Squares of spin sums for a Heisenberg magnet on a graph of six sites and ten bonds

Site i has spin sᵢ and spin vector Sᵢ (ħ = 1). Enclose the lowest eigenvalue E₀ of
  (a) H = S₁·S₂ + S₁·S₃ + S₁·S₄ + S₂·S₄ + S₂·S₅ + S₂·S₆ + S₃·S₄ + S₃·S₅ + S₃·S₆ + S₄·S₆, with all spins 1
  (b) H = 3S₁·S₂ + 3S₁·S₃ + S₁·S₄ + S₂·S₄ + 3S₂·S₅ + 3S₂·S₆ + S₃·S₄ + 3S₃·S₅ + 3S₃·S₆ + S₄·S₆, with all spins 2
  (c) H = S₁·S₂ + S₁·S₃ + S₁·S₄ + S₂·S₄ + S₂·S₅ + S₂·S₆ + S₃·S₄ + S₃·S₅ + S₃·S₆ + S₄·S₆, with spin 2 on sites 1 and 6; 5/2 on sites 2, 3, 4 and 5

Bounds are rounded outwards (lower ones down, upper ones up). Percentages come from the rounded numbers as printed, and those for product states are rounded up.

(a) Each Sᵢ² is a number, so any diagonal may be added to the matrix of couplings. The diagonal (2, 3, 3, 1, 2, 2) makes it positive semidefinite:
  2H + 2S₁² + 3S₂² + 3S₃² + S₄² + 2S₅² + 2S₆² = (1/2)(S₂ + S₃ + 2S₅)² + (1/2)(2S₁ + S₂ + S₃ + S₄)² + (1/2)(S₂ + S₃ + S₄ + 2S₆)² + (3/2)(S₂ − S₃)².
So E₀ ≥ −[2·2 + 3·2 + 3·2 + 2 + 2·2 + 2·2]/2 = −13. Not every square can vanish:
  (S₂ + S₃ + 2S₅)² ≥ 2. With A = S₂ + S₃ and B = S₅ it equals 2(A + B)² − A² + 2B², which is least when A + B, A and B have the spins 0, 1 and 1.
  (2S₁ + S₂ + S₃ + S₄)² ≥ 2. With A = S₁ and B = S₂ + S₃ + S₄ it equals 2(A + B)² + 2A² − B², which is least when the spins are 0, 1 and 1.
  (S₂ + S₃ + S₄ + 2S₆)² ≥ 2. With A = S₂ + S₃ + S₄ and B = S₆ it equals 2(A + B)² − A² + 2B², which is least when the spins are 0, 1 and 1.
  (S₂ − S₃)² ≥ 2. With A = S₂ and B = S₃ it equals −(A + B)² + 2A² + 2B², which is least when the spins are 2, 1 and 1.
This adds [(1/2)·2 + (1/2)·2 + (1/2)·2 + (3/2)·2]/2, and E₀ ≥ −10.

For an upper bound, take coherent spins in a plane, with sites 1 to 6 at 0°, 150°, 150°, 240°, 330°, 0°. Each bond gives its coupling times sᵢsⱼ times a cosine. Leaving out any zeros, ⟨H⟩ = −√3/2 − √3/2 − 1/2 − 1 − √3/2 − 1 − √3/2 − 1/2 = −3 − 2√3 ≤ −6.4641. For classical vectors of lengths sᵢ the same identity gives H ≥ −13/2, so no product state is more than 0.6% deeper.

To do better, take the state with
  S₁ + S₅ + S₆ (spin 3) and S₂ + S₃ + S₄ (spin 3) coupled to spin 0, with scalar product −12
In a group of sites at its largest spin p, Sᵢ acts as sᵢ/p times the group's spin, and an inner bond gives sᵢsⱼ. This gives ⟨H⟩ = −4/3 − 4/3 − 4/3 + 1 − 4/3 − 4/3 + 1 − 4/3 − 4/3 − 4/3 = −26/3 ≤ −8.6666.

Hence −10 ≤ E₀ ≤ −8.6666, a gap of 15% of the trial energy's depth below the spectrum's mean (at 0). Numerically (uncertified) E₀ ≈ −9.0000, so the lower bound has 75% of the slack.

(b) The diagonal (6, 9, 9, 1/2, 6, 6) makes the couplings positive semidefinite:
  2H + 6S₁² + 9S₂² + 9S₃² + (1/2)S₄² + 6S₅² + 6S₆² = (3/2)(S₂ + S₃ + 2S₅)² + (1/6)(6S₁ + 3S₂ + 3S₃ + S₄)² + (1/12)(3S₂ + 3S₃ + 2S₄ + 6S₆)² + (3/4)(S₂ + S₃ + 2S₆)² + (9/2)(S₂ − S₃)².
So E₀ ≥ −[6·6 + 9·6 + 9·6 + (1/2)·6 + 6·6 + 6·6]/2 = −219/2 = −109.5. Also
  (S₂ + S₃ + 2S₅)² ≥ 4. With A = S₂ + S₃ and B = S₅ it equals 2(A + B)² − A² + 2B², which is least when the spins are 1, 3 and 2.
  (S₂ + S₃ + 2S₆)² ≥ 4. With A = S₂ + S₃ and B = S₆ it equals 2(A + B)² − A² + 2B², which is least when the spins are 1, 3 and 2.
  (S₂ − S₃)² ≥ 4. With A = S₂ and B = S₃ it equals −(A + B)² + 2A² + 2B², which is least when the spins are 4, 2 and 2.
This adds [(3/2)·4 + (3/4)·4 + (9/2)·4]/2, and E₀ ≥ −96.

For an upper bound, take coherent spins in a plane, with sites 1 to 6 at 0°, 180°, 180°, 0°, 0°, 0°. Then ⟨H⟩ = 12·(−1) + 12·(−1) + 4 + 4·(−1) + 12·(−1) + 12·(−1) + 4·(−1) + 12·(−1) + 12·(−1) + 4 = −72. For classical vectors the same identity gives H ≥ −73, so no product state is more than 1.4% deeper.

To do better, take the state with
  S₂ + S₃ + S₄ (spin 6) and S₁ + S₅ + S₆ (spin 6) coupled to spin 0, with scalar product −42
This gives ⟨H⟩ = 3·(−14/3) + 3·(−14/3) − 14/3 + 4 + 3·(−14/3) + 3·(−14/3) + 4 + 3·(−14/3) + 3·(−14/3) − 14/3 = −256/3 ≤ −85.3333.

Hence −96 ≤ E₀ ≤ −85.3333, a gap of 13% of the trial energy's depth below the spectrum's mean (at 0). Numerically E₀ ≈ −85.4699, so the lower bound has 99% of the slack.

(c) The diagonal (2, 3, 3, 1, 2, 2) makes the couplings positive semidefinite:
  2H + 2S₁² + 3S₂² + 3S₃² + S₄² + 2S₅² + 2S₆² = (1/2)(S₂ + S₃ + 2S₅)² + (1/2)(2S₁ + S₂ + S₃ + S₄)² + (1/2)(S₂ + S₃ + S₄ + 2S₆)² + (3/2)(S₂ − S₃)².
So E₀ ≥ −[2·6 + 3·(35/4) + 3·(35/4) + 35/4 + 2·(35/4) + 2·6]/2 = −411/8 = −51.375. Also
  (S₂ + S₃ + 2S₅)² ≥ 5. With A = S₂ + S₃ and B = S₅ it equals 2(A + B)² − A² + 2B², which is least when the spins are 3/2, 4 and 5/2.
  (2S₁ + S₂ + S₃ + S₄)² ≥ 15/4. With A = S₁ and B = S₂ + S₃ + S₄ it equals 2(A + B)² + 2A² − B², which is least when the spins are 3/2, 2 and 7/2.
  (S₂ + S₃ + S₄ + 2S₆)² ≥ 15/4. With A = S₂ + S₃ + S₄ and B = S₆ it equals 2(A + B)² − A² + 2B², which is least when the spins are 3/2, 7/2 and 2.
  (S₂ − S₃)² ≥ 5. With A = S₂ and B = S₃ it equals −(A + B)² + 2A² + 2B², which is least when the spins are 5, 5/2 and 5/2.
This adds [(1/2)·5 + (1/2)·(15/4) + (1/2)·(15/4) + (3/2)·5]/2, and E₀ ≥ −89/2 = −44.5.

For an upper bound, take coherent spins in a plane, with sites 1 to 6 at 0°, 150°, 150°, 270°, 330°, 0°. Then ⟨H⟩ = 5·(−√3/2) + 5·(−√3/2) + (25/4)·(−1/2) + (25/4)·(−1) + 5·(−√3/2) + (25/4)·(−1/2) + (25/4)·(−1) + 5·(−√3/2) = −75/4 − 10√3 ≤ −36.0705. For classical vectors the same identity gives H ≥ −289/8, so no product state is more than 0.2% deeper.

To do better, take the state with
  S₁ + S₄ + S₅ + S₆ (spin 9) and S₂ + S₃ (spin 5) coupled to spin 4 up, with scalar product −50 and ⟨S₁ᶻ⟩ = ⟨S₆ᶻ⟩ = 16/9, ⟨S₂ᶻ⟩ = ⟨S₃ᶻ⟩ = −2, ⟨S₄ᶻ⟩ = ⟨S₅ᶻ⟩ = 20/9
The moments follow from a rule: if spins p and q are coupled to total spin S with Sᶻ = S, the first has the mean z component [S(S+1) + p(p+1) − q(q+1)]/(2S + 2). This gives ⟨H⟩ = −50/9 − 50/9 + 5 − 125/18 − 125/18 − 50/9 − 125/18 − 125/18 − 50/9 + 5 = −40.

Hence −44.5 ≤ E₀ ≤ −40, a gap of 11% of the trial energy's depth below the spectrum's mean (at 0). Numerically E₀ ≈ −42.0000, so the lower bound has 56% of the slack.